Ising model on the triangular bilayer: how to share the energy among clusters

The infinite triangular bilayer consists of the integer points (x, y, z) with z = 0 or 1, with metric R² = x² + xy + y² + z². Each site has a spin σ = ±1, and H = Σ J σᵢσⱼ − Σ h σᵢ, counting each pair once, with couplings labelled by symmetry class.

class | R² | example | pairs per site
1 | 1 | (0,0,0) to (1,0,0), Δz = 0 | 3
1′ | 1 | (0,0,0) to (0,0,1), Δz = ±1 | 1/2
2 | 2 | (0,0,0) to (1,0,1) | 3

Bound the ground-state energy per site, E₀, for (J₁, J₁′, J₂, h) = (5, 5, 4, 5), (3, 3, −2, 2) and (3, 1, −2, 3).

With spatial averages M = ⟨σ⟩ and C = ⟨σᵢσⱼ⟩, the energy per site is E = 3J₁C₁ + (1/2)J₁′C₁′ + 3J₂C₂ − hM. If a cluster's energy ε averages to E over its symmetry images, then E₀ ≥ min ε. Equal shares divide each coefficient by the number of such terms in the cluster. Optimized shares, from a linear program, move weight between terms that are congruent under the lattice's symmetries. Consistent marginals also allow differences of congruent products that are not in H, which average to zero too. Every bound is checked exactly on all states. The clusters need not be nested, and a site's letter also stands for its value.

sites | cluster | terms in M, C₁, C₁′, C₂ | states up to symmetry
6 | a (0,0,0), b (1,0,0), c (0,1,0), d (0,0,1), e (1,0,1), f (0,1,1) | 6, 6, 3, 6 | 13
8 | a (0,−1,0), b (1,−1,0), c (−1,0,0), d (0,0,0), e (1,0,0), f (−1,1,0), g (0,1,0), k (0,0,1) | 8, 12, 1, 6 | 52
10 | a (0,0,0), b (1,0,0), c (2,0,0), d (0,1,0), e (1,1,0), f (0,0,1), g (1,0,1), k (2,0,1), l (0,1,1), m (1,1,1) | 10, 14, 5, 14 | 288
14 | a (1,0,0), b (2,0,0), c (0,1,0), d (1,1,0), e (2,1,0), f (0,2,0), g (1,2,0), k (1,0,1), l (2,0,1), m (0,1,1), o (1,1,1), p (2,1,1), r (0,2,1), s (1,2,1) | 14, 24, 7, 24 | 904

The 6-site cluster can be checked by hand. The table below lists its states up to symmetry, with their sums of the terms in M, C₁, C₁′, C₂, and their energies.
For (5, 5, 4, 5), equal shares for (M, C₁, C₁′, C₂) are (−5/6, 5/2, 5/6, 2), which gives ε₁ ≥ −49/6.
For (3, 3, −2, 2), equal shares are (−1/3, 3/2, 1/2, −1), which gives ε₂ ≥ −13/2.
For (3, 1, −2, 3), equal shares are (−1/2, 3/2, 1/6, −1), which gives ε₃ ≥ −37/6.

abcdef | sums of its terms | 6ε₁ | 6ε₂ | 6ε₃
++++++ | 6, 6, 3, 6 | 147 | 15 | 3
+++++− | 4, 2, 1, 2 | 39 | 1 | −5
++++−− | 2, 2, −1, −2 | −9 | 23 | 23
+++−−− | 0, 6, −3, −6 | 3 | 81 | 87
++−++− | 2, −2, 3, −2 | −49 | −1 | −9
++−+−+ | 2, −2, −1, 2 | −21 | −37 | −37
++−+−− | 0, −2, 1, −2 | −49 | −3 | −5
++−−−+ | 0, −2, −3, 2 | −21 | −39 | −33
++−−−− | −2, 2, −1, −2 | 11 | 31 | 35
+−−+−− | −2, −2, 3, −2 | −29 | 7 | 3
+−−−+− | −2, −2, −1, 2 | −1 | −29 | −25
+−−−−− | −4, 2, 1, 2 | 79 | 17 | 19
−−−−−− | −6, 6, 3, 6 | 207 | 39 | 39

For (5, 5, 4, 5), take σ = −1 only where x − y ≡ 0 mod 3 (6-site cell). Its moments (M, C₁, C₁′, C₂) are (1/3, −1/3, 1, −1/3), so E₀ ≤ −49/6. The table gives a lowest state of each cluster under equal shares, and its lower bounds. Gaps, in brackets, are relative to the ordering energy (a uniformly random configuration’s energy minus this one’s), 49/6. Consistent marginals gain nothing over optimized shares on these clusters. An entry “same” repeats the bound to its left.

sites | lowest state | equal | optimized
6 | ++−++− | −49/6 | same
8 | +++−+++− | −12 (47%) | −59/6 (20%)
10 | ++−−+++−−+ | −141/14 (23%) | −49/6
14 | +−−+++−+−−+++− | −82/7 (43%) | −49/6

So E₀ = −49/6. On 8 sites equal shares pick +++−+++−, which, averaged over the cluster's symmetries, gives ⟨a⟩ = 1 but ⟨k⟩ = −1, although these are congruent.

For (3, 3, −2, 2), take σ = −1 only where y + z ≡ 0 mod 2 (4-site cell). Its moments are (0, −1/3, −1, 1/3), so E₀ ≤ −13/2. Gaps, in brackets, are relative to the ordering energy, 13/2. Consistent marginals gain nothing over optimized shares on these clusters.

sites | lowest state | equal | optimized
6 | ++−−−+ | −13/2 | same
8 | +++−++++ | −9 (38%) | −13/2
10 | ++−−+−−++− | −111/14 (22%) | −13/2
14 | +−−+++−−++−−−+ | −9 (38%) | −13/2

So E₀ = −13/2. On 8 sites equal shares pick +++−++++, which gives ⟨d⟩ = −1 but ⟨k⟩ = 1.

For (3, 1, −2, 3), take σ = −1 only where x − y − z ≡ 0 mod 3 (6-site cell). Its moments are (1/3, −1/3, −1/3, 1/3), so E₀ ≤ −37/6. Gaps, in brackets, are relative to the ordering energy, 37/6. Consistent marginals gain nothing over optimized shares on these clusters.

sites | lowest state | equal | optimized
6 | ++−+−+ | −37/6 | same
8 | +++−++++ | −35/4 (42%) | −37/6
10 | ++−−++−++− | −513/70 (19%) | −37/6
14 | +−−+++−−+++−−+ | −58/7 (34%) | −37/6

So E₀ = −37/6. On 8 sites equal shares pick +++−++++, which gives ⟨ad⟩ = −1 but ⟨ab⟩ = 1.

The linear programs for the two largest clusters took 0.2 s on 10 sites and 0.4 s on 14 sites.